A lower bound from overlapping impurity models for a benzenoid C₂₈H₁₆ hydrocarbon of seven rings in the Hubbard model

The molecule is C₂₈H₁₆, with the SMILES c1ccc2c(c1)cc1cccc3c1c2c1cccc2cc4ccccc4c3c21. Its 28 carbons, numbered in that order, have one π orbital each, and the 34 bonds are 1–2–3–4–5–6, 7–8–…–28, 1–6, 4–14, 5–7, 8–13, 12–27, 15–28, 19–28 and 21–26. The Hamiltonian is H = −t Σ hᵢⱼ + U Σ nᵢ↑nᵢ↓, where hᵢⱼ = Σσ (c†ᵢσ cⱼσ + h.c.) hops along a bond. Here t = 1 and U = 2, so energies are in units of t.

We bound E₀, the lowest energy of this finite lattice model with 28 π electrons, by writing H as small impurity models plus free electrons.

Bounds are rounded outwards (lower ones down, upper ones up, after a tiny safety margin that can shift even round values). Gaps and their percentages come from the printed numbers.

The Hückel levels are ±2.648, ±2.346, ±2.055, ±2.028, ±1.640, ±1.580, ±1.369, ±1.280, ±1 (four times), ±0.638 and ±0.213, so 28 free electrons close a shell below a gap of 0.426. The best determinant found, which breaks spin symmetry with |n↑ − n↓| up to 0.33, gives −25.630 and a matrix-product state of bond dimension 320 gives E₀ ≤ −27.338. The difference, 1.708, serves as the correlation energy.

Let P be the spin-summed density matrix of free electrons at a temperature τ. For τ = 0.5, the best of seven tried for single atoms, the chemical potential is 0.00 and the occupations, each rounded from its full value, are 1.99, 1.98, 1.97 (×2), 1.93, 1.92, 1.88, 1.86, 1.76 (×4), 1.56, 1.21, 0.79, 0.44, 0.24 (×4), 0.14, 0.12, 0.08, 0.07, 0.03 (×2), 0.02 and 0.01. In P, atom i is tied to just one other orbital, its bath fᵢ ∝ Σ Pᵢⱼcⱼ over j ≠ i. Since 2n↑n↓ = (n − 1)² + (n − 1), we take from H, for each atom, the two-orbital piece (nᵢ − 1)² − vΣσ(c†ᵢσfᵢσ + h.c.), with fᵢ normalized. What remains has no interaction, and the lowest energies of all the parts add up to a lower bound, although the fᵢ overlap. A piece's lowest energy is 0.5 − √(0.25 + 4v²). Below, fᵢ is row i of 100P, rounded and without its smallest entries, for the first of the equivalent atoms; v is tuned; and the slack is the piece's mean in the symmetry-averaged trial state less its bound.

atoms | fᵢ ∝ | v | energy ≥ | slack
1, 23 | 59c₆ + 57c₂ − 15c₄ − 7c₇ + 4c₁₃ | 0.51 | −0.6360 | 0.051
2, 24 | 58c₃ + 57c₁ − 15c₅ − 6c₁₄ + 4c₈ | 0.46 | −0.5471 | 0.062
3, 25 | 58c₂ + 52c₄ − 17c₆ − 6c₁₃ − 6c₁₅ − 4c₇ | 0.5 | −0.6181 | 0.058
4, 26 | 52c₃ + 46c₅ + 46c₁₄ − 15c₁ − 11c₈ − 6c₁₆ − 5c₂₈ − 4c₁₂ + 3c₁₀ | 0.59 | −0.7816 | 0.072
5, 21 | 52c₇ + 51c₆ + 46c₄ − 15c₂ − 12c₁₃ − 6c₉ − 4c₁₅ + 3c₁₁ | 0.65 | −0.8929 | 0.051
6, 22 | 59c₁ + 51c₅ − 17c₃ − 7c₈ − 3c₁₄ | 0.44 | −0.5122 | 0.065
7, 20 | 52c₅ + 52c₈ − 13c₁₄ − 7c₁ − 7c₁₀ − 4c₃ − 4c₁₂ + 3c₂₈ | 0.35 | −0.3603 | 0.111
8, 19 | 52c₇ + 51c₉ + 47c₁₃ − 14c₁₁ − 11c₄ − 7c₆ + 4c₂ − 4c₁₅ − 3c₂₇ | 0.68 | −0.9490 | 0.053
9, 18 | 58c₁₀ + 51c₈ − 15c₁₂ − 6c₅ − 4c₁₄ + 3c₂₈ | 0.44 | −0.5122 | 0.086
10, 17 | 58c₉ + 58c₁₁ − 14c₁₃ − 7c₇ − 6c₂₇ + 3c₄ + 3c₁₅ | 0.54 | −0.6902 | 0.051
11, 16 | 58c₁₀ + 52c₁₂ − 14c₈ − 6c₂₆ − 6c₂₈ − 4c₁₄ + 3c₅ | 0.43 | −0.4948 | 0.093
12, 15 | 52c₁₁ + 48c₁₃ + 46c₂₇ − 15c₉ − 11c₁₅ − 6c₂₅ − 4c₄ − 4c₇ − 4c₁₉ − 4c₂₁ + 3c₁₇ | 0.6 | −0.8001 | 0.071
13, 28 | 48c₁₂ + 48c₁₄ + 47c₈ − 14c₁₀ − 12c₅ − 11c₂₈ − 6c₃ − 6c₁₆ − 5c₂₆ + 4c₁ + 3c₁₈ + 3c₂₀ | 0.55 | −0.7084 | 0.059
14, 27 | 48c₁₃ + 46c₄ + 46c₁₅ − 13c₇ − 11c₂₇ − 6c₂ − 6c₁₇ − 4c₉ − 4c₁₁ − 3c₆ − 3c₁₉ | 0.51 | −0.6360 | 0.094

The 28 pieces add up to at least −18.2778. H's one-body matrix less theirs has eigenvalues e = ±1.39457, ±1.07110, ±0.81992, ±0.79537, ±0.47165, ±0.45824, ±0.32357, ±0.24334, ±0.08665, ±0.05772, ±0.01463, ±0.00899, ±0.00054 and ±0.00021, and the remainder is Σ e(n − 1) over those orbitals. With 28 electrons Σ e(n − 1) is at least −11.494, so E₀ ≥ −11.494 − 18.2778 = −29.7718. The 28 pieces' slacks add up to 1.954, which is 80% of the 2.4338 between this and the upper bound. The pieces take so much hopping that the gap at the Fermi level shrinks from 0.426 to almost nothing in the remainder.

With P unrounded, τ sets how far the baths reach. A piece can also be a bond with its baths (orthogonalized to it and each other), any one-body terms and tuned shares of U. Each bound is found and verified in about 0.2 s for atoms and 1.4 s for bonds, and gaps are shares of the correlation energy.

τ | neighbours' share of Σ Pᵢⱼ², i ≠ j | E₀ ≥ from 28 atoms | gap | E₀ ≥ from 34 bonds | gap
0.1 | 86% | −30.985 | 214% | −29.069 | 101%
0.2 | 88% | −30.408 | 180% | −28.876 | 90%
0.3 | 90% | −30.036 | 158% | −28.715 | 81%
0.5 | 95% | −29.763 | 142% | −28.475 | 67%
0.7 | 97% | −29.876 | 149% | −28.418 | 63%
1 | 99% | −30.247 | 170% | −28.520 | 69%
2 | 99.9% | −30.958 | 212% | −28.850 | 89%

Without baths, the bounds and gaps are −39.594 (718%) for atoms, −36.483 (535%) for bonds and −32.546 (305%) for triples. At best, −28.418 ≤ E₀ ≤ −27.338. At other U, the best of those temperatures give:

U | best determinant | E₀ ≤ | τ | E₀ ≥ from atoms | gap | τ | E₀ ≥ from bonds | gap
1 | −32.593 | −33.012 | 0.3 | −34.067 | 252% | 0.1 | −33.502 | 117%
4 | −15.608 | −18.792 | 1 | −23.289 | 141% | 1 | −20.606 | 57%
8 | −8.305 | −10.567 | 2 | −15.237 | 206% | 2 | −12.205 | 72%